An electron and a repulsive charge in a disc with a harmonic potential: local-energy bounds

In effective atomic units, H = −½∇² + 1/r + 0.03125r² acts in the 2D continuum region r < 2, with ψ = 0 at r = 2. States go as e^(imφ). Bound E, the lowest level with m = −1, from both sides. Levels are counted within that sector.

Bounds, including intermediate ones, are rounded outwards (lower ones down, upper ones up). Gaps and shortfalls come from the printed numbers.

Since 1/r + 0.03125r² ≥ 0.625, and the lowest level without it is at least 1.835, E ≥ 2.460.

Put r = 2x and write the radial function as r f(x). On 0 < x < 1,
  Hf = [−x f″ − 3f′ + (4 + x³)f]/(8x).
The boundary condition is f(1) = 0. If f > 0 inside, E lies between the extremes of the local energy e = Hf/f (Barta). For e to stay finite, f needs f′(0) = (4/3)f(0) (the cusp) and f″(1) = −3f′(1).

For f = a₀ + a₁x + a₂x² + a₃x³ that means 4a₀ − 3a₁ = 0, a₀ + a₁ + a₂ + a₃ = 0 and 3a₁ + 8a₂ + 15a₃ = 0, so f = 21 + 28x − 93x² + 44x³ = (1 − x)(21 + 49x − 44x²). Then e = (856 − 176x + 21x² + 49x³ − 44x⁴)/(168 + 392x − 352x²), which is least near x = 0.63 and greatest at x = 0, so 2.75 ≤ E ≤ 107/21.

Degree 5 allows:
  f = (1 − x)(3 + 7x − 11x³ + 5x⁴) = 3 + 4x − 7x² − 11x³ + 16x⁴ − 5x⁵,
  f′ = 4 − 14x − 33x² + 64x³ − 25x⁴,
  f″ = −14 − 66x + 192x² − 100x³,
  8x·Hf = 72x + 137x² − 425x³ + 243x⁴ − 27x⁵ − 11x⁶ + 16x⁷ − 5x⁸,
  e = (72 + 209x − 216x² + 27x³ − 11x⁵ + 5x⁶)/(24 + 56x − 88x³ + 40x⁴).
Expand both polynomials in x^j(1 − x)^(6 − j):
j | numerator | denominator | ratio
0 | 72 | 24 | 3.000
1 | 641 | 200 | 3.205
2 | 1909 | 640 | 2.983
3 | 2693 | 952 | 2.829
4 | 1955 | 696 | 2.809
5 | 683 | 240 | 2.846
6 | 86 | 32 | 2.688
The denominators are positive, so f has no other zero and e is a weighted mean of the ratios. Rows 6 and 1, rounded outwards, prove 2.687 ≤ E ≤ 3.205. Subdivision sharpens that to 2.687 ≤ E ≤ 3.076, with e least at x = 1.

Degree 7 does better:
  f = (1 − x)(24 + 56x + 3x² − 59x³ − 30x⁴ + 56x⁵ − 16x⁶) = 24 + 32x − 53x² − 62x³ + 29x⁴ + 86x⁵ − 72x⁶ + 16x⁷,
  f′ = 32 − 106x − 186x² + 116x³ + 430x⁴ − 432x⁵ + 112x⁶,
  f″ = −106 − 372x + 348x² + 1720x³ − 2160x⁴ + 672x⁵,
  8x·Hf = 552x + 718x² − 920x³ − 2862x⁴ + 3747x⁵ − 1358x⁶ + 93x⁷ + 86x⁸ − 72x⁹ + 16x¹⁰,
  e = (552 + 1270x + 350x² − 2512x³ + 1235x⁴ − 123x⁵ − 30x⁶ + 56x⁷ − 16x⁸)/(192 + 448x + 24x² − 472x³ − 240x⁴ + 448x⁵ − 128x⁶).
Expand both polynomials in x^j(1 − x)^(8 − j):
j | numerator | denominator | ratio
0 | 552 | 192 | 2.8750
1 | 5686 | 1984 | 2.8659
2 | 24696 | 8536 | 2.8932
3 | 57170 | 19832 | 2.8827
4 | 77015 | 26880 | 2.8651
5 | 62059 | 21680 | 2.8625
6 | 29267 | 10200 | 2.8693
7 | 7413 | 2584 | 2.8688
8 | 782 | 272 | 2.8750
Rows 5 and 2 prove 2.8625 ≤ E ≤ 2.8932. Subdivision sharpens that to 2.8678 ≤ E ≤ 2.8792, with e least near x = 0.70.

The next level in the sector is Δ ≈ 4.61 higher. Polynomials fitted to flatten e about a numerical solution's energy, checked exactly, give:
degree | lower | upper | gap/Δ | seconds
5 | 2.78 | 2.96 | 0.039 | 0.008
7 | 2.8685 | 2.8734 | 0.0011 | 0.01
9 | 2.870891 | 2.870984 | 2.0e-5 | 0.01
11 | 2.8709368 | 2.8709381 | 2.8e-7 | 0.02

At E ≈ 2.871 the eigenfunction's series begins 1 + 1.33x − 2.20x² − 2.63x³ + 1.71x⁴ + 1.96x⁵, and f/24 begins 1 + 1.33x − 2.21x² − 2.58x³ + 1.21x⁴ + 3.58x⁵. The printed f of degree 7 has ⟨r⟩ ≈ 1.156, against 1.156 for the eigenfunction (both uncertified). Its bounds are 0.0025 Δ apart, while its mean energy is only 4.6e-7 Δ above E (from unrounded values). The comparison bound falls short of the best upper bound by 0.089 Δ (potential's minimum).

Local-energy bounds on the lowest level at four values of m:
m | lower | upper
0 | 2.1659 | 2.1660
1 | 2.8709 | 2.8710
2 | 4.1999 | 4.2000
3 | 5.9261 | 5.9262
So E lies above the lowest level of m = 0, and below every level of m = 2 and 3.